The hyperfine ground state of a manganese ion with 11 nuclei

A spin 3/2, S₁, has H = Σ A S₁·I (model values, MHz) with 1 × ⁵⁵Mn (I = 5/2, A = 6), 6 × ¹H (I = 1/2, A = 4) and 4 × ¹⁹F (I = 1/2, A = 1). Bound the lowest energy E₀.

Bounds are rounded outwards (lower ones down, upper ones up), term by term in the sums for δ. Errors come from the printed bounds.

E₀ is at least the sum of the minima of H's parts, and for spins a ≤ b a dot product lies between −a(b+1) and ab. Nucleus by nucleus, E₀ ≥ −6×(3/2)×(5/2 + 1) − 6×4×(1/2)×(3/2 + 1) − 4×1×(1/2)×(3/2 + 1) = −66.5.

Call the groups' total spins S₂ to S₄. A star of bonds has no sign problem, so by Perron–Frobenius the ground state has each at its largest size, K = 5/2 for S₂, 6×1/2 = 3 for S₃ and 4×1/2 = 2 for S₄. Lieb–Mattis gives its total spin, S = |5/2 + 3 + 2 − 3/2| = 6. The collinear state gives E₀ ≤ −(3/2)×(6×5/2 + 4×3 + 1×2) = −43.5, and group by group E₀ ≥ −6×(3/2)×(5/2 + 1) − 4×(3/2)×(3 + 1) − 1×(3/2)×(2 + 1) = −60.

Slice the couplings into nested layers, each with one coupling to a sum of spins S(…):
  2 S₁·S₂ ≥ −2×(3/2)×(5/2 + 1) = −10.5
  3 S₁·S(2,3) ≥ −3×(3/2)×(11/2 + 1) = −29.25
  S₁·S(2,3,4) ≥ −1×(3/2)×(15/2 + 1) = −12.75
So E₀ ≥ −52.5.

Split S₁ into 3 spins 1/2, and minimize each alone. For spin 1/2 and A > 0 the ground state has every group up and the central spin down, mixed with single flip-flops. Its energy is −ΣAK/2 − δ, where the secular equation reads δ = Σ A²K/(2ΣAK + 2δ − A). Here 2ΣAK = 58 and A²K = 6²×5/2 = 90, 4²×3 = 48, 1²×2 = 2. The right side falls with δ, so upper and lower bounds alternate, starting from half the largest A:
  δ ≤ 3 gives δ ≥ 90/58 + 48/60 + 2/63 ≥ 1.551 + 0.8 + 0.031 = 2.382
  δ ≥ 2.382 gives δ ≤ 90/56.764 + 48/58.764 + 2/61.764 ≤ 1.586 + 0.817 + 0.033 = 2.436
  δ ≤ 2.436 gives δ ≥ 90/56.872 + 48/58.872 + 2/61.872 ≥ 1.5825 + 0.8153 + 0.0323 = 2.4301
  δ ≥ 2.4301 gives δ ≤ 90/56.8602 + 48/58.8602 + 2/61.8602 ≤ 1.5829 + 0.8155 + 0.0324 = 2.4308
So E₀ ≥ −3×(58/4 + 2.4308) = −50.7924.

From above, couple spins of sizes a and b to c (a ⊗ b → c), step by step. In a coupled state Sᵢ acts as gᵢS(X) (projection theorem), with g = 1 at first. Joining X to Y adds the energy G times the product S(X)·S(Y), where G = Σ A gᵢgⱼ over the bonds between them:
  Align S(2,3) to 11/2: g = 5/11 for spin 5/2 and 6/11 for spin 3.
  S₁ with S(2,3), 3/2 ⊗ 11/2 → 4: product (20 − 3.75 − 35.75)/2 = −9.75, G = 6×(5/11) + 4×(6/11) = 54/11, energy −1053/22; g scales by (3.75 − 9.75)/20 = −3/10 and 13/10.
  S(1,2,3) with S₄, 4 ⊗ 2 → 6: product (42 − 20 − 6)/2 = 8, G = 1×(−3/10) = −0.3, energy −2.4.
So E₀ ≤ −1053/22 − 2.4 = −5529/110, with S = 6.

Diagonalizing 20 states certifies −50.676 ≤ E₀ ≤ −50.675 MHz. Measured from the upper end, and relative to the 7.175 that it gains below the collinear state, the errors are 221% for nuclei, 130% for groups, 25% for layers, 1.6% for δ and 5.7% for the coupled state. At total Sᶻ = 6, ⟨Sᶻ⟩ ≈ −1.232 for S₁, 2.334 for S₂, 2.902 for S₃ and 1.996 for S₄.